Five quantum particles joined as a tree with two leaves: bounds from springs

Five distinguishable particles of mass 1, except that number 5 has mass 10, move in the two-dimensional continuum at zero total momentum. They are bonded along 12, 15, 23, 34, and H = Σpᵢ²/2mᵢ + Σ_bonds v(r), with ħ = 1. Bound the ground-state energy E for v = −1/r and v = r.

Bounds are rounded outwards (lower ones down, upper ones up), and the constants in their formulas in the safe direction. Percentages come from the printed numbers.

If the kinetic energy is at least Σap², with each p conjugate to its bond, then E is at least the sum of the lowest levels e(a) of ap² + v. The naive split divides each particle's 1/2m equally among its bonds. Any springs kr²/2 on the bonds give a split that wastes nothing: if their ground state has ⟨r²⟩ = D on a bond, then a = kD²/2 and p = Σₗ⟨rₗ·r⟩pₗ/⟨r²⟩ (optimized Hall–Post). In the tables D, a and e are rounded down in turn, and sums count each bond of a row. For k = 1 the normal modes' z = ω² solve 10z⁴ − 71z³ + 156z² − 110z + 14 = 0, and are 0.162, 1.03, 2.37, 3.54, so Σω = ΣD ≈ 4.838.
bonds | naive a | D | a
12 | 1/4 + 1/4 = 1/2 | 1.26204 | 0.79637
15 | 1/4 + 1/20 = 3/10 | 0.92943 | 0.43192
23 | 1/4 + 1/4 = 1/2 | 1.28939 | 0.83126
34 | 1/4 + 1/2 = 3/4 | 1.35741 | 0.92128

For v = −1/r, scaling gives e(a) = −1/a. The best springs obey k ∝ 1/D^(3/2), solved by iteration (0.04 s) and rounded.
bond | naive e | e at k = 1 | tuned k | D | a | e
12 | −2.0000 | −1.2557 | 0.31 | 2.1678 | 0.7284 | −1.3729
15 | −3.3334 | −2.3153 | 1 | 0.9901 | 0.4901 | −2.0404
23 | −2.0000 | −1.2030 | 0.22 | 2.7176 | 0.8123 | −1.2311
34 | −1.3334 | −1.0855 | 0.16 | 3.3576 | 0.9018 | −1.1089
Summing over bonds gives E ≥ −8.6668 (naive), −5.8595 (k = 1) and −5.7533 (tuned k). Parabolas α + 1.06 kr²/2 that touch v lie above it, so envelope theory gives Σα + Σω ≤ −4.3180 + 2.7974 × √1.06, and E ≤ −1.4379. A Gaussian with variances sD has ⟨H⟩ ≤ 0.69933/s − 3.5549/√s, so E ≤ −4.5176 at s = 0.155. Write it as exp(−ρ²/4s). Any function of this hyperradius ρ sees at most −0.34967∇² − 9.0764/ρ in 8 dimensions, the operator that reproduces those terms, so E ≤ −4.8080. On a tree, a product of two-body ground states has no cross terms, so E ≤ 3 e(1) + e(11/20) ≤ −4.8181. A sum of 50 Gaussians reaches −5.5210 (7.1 s).
Thus −5.7533 ≤ E ≤ −5.5210. Relative to the best upper bound, the three splits fall short by 57%, 6.1% and 4.2%, and the envelope misses by 74%. Tuning the springs closes 31% of the gap left at k = 1.

For v = r, scaling gives e(a) ≥ 1.73721 a^(1/3). The best springs obey k ∝ 1/√D, solved by iteration (0.04 s) and rounded.
bond | naive e | e at k = 1 | tuned k | D | a | e
12 | 1.3788 | 1.61024 | 0.83 | 1.37518 | 0.78481 | 1.60241
15 | 1.1629 | 1.31316 | 1 | 0.94077 | 0.44252 | 1.32382
23 | 1.3788 | 1.63342 | 0.81 | 1.43134 | 0.82973 | 1.63241
34 | 1.5783 | 1.69037 | 0.78 | 1.53522 | 0.91919 | 1.68909
Summing over bonds gives E ≥ 5.4988 (naive), 6.24719 (k = 1) and 6.24773 (tuned k). Parabolas α + 1.04 kr²/2 that touch v lie above it, so envelope theory gives Σα + Σω ≤ 2.2700 + 4.4391 × √1.04, and E ≤ 6.7971. A Gaussian with variances sD has ⟨H⟩ ≤ 1.1098/s + 5.7378 √s, so E ≤ 6.2712 at s = 0.531. Functions of its hyperradius see at most −0.55490∇² + 2.0929 ρ in 8 dimensions, so E ≤ 6.2631. On a tree, a product of two-body ground states has no cross terms, so E ≤ 3 e(1) + e(11/20) ≤ 6.6351, as e(1) ≤ 1.73722. A sum of 50 Gaussians reaches 6.2512 (8.1 s).
Thus 6.24773 ≤ E ≤ 6.2512. Relative to the best upper bound, the three splits fall short by 12%, 0.064% and 0.056%, and the envelope misses by 8.7%. Tuning the springs closes 13% of the gap left at k = 1.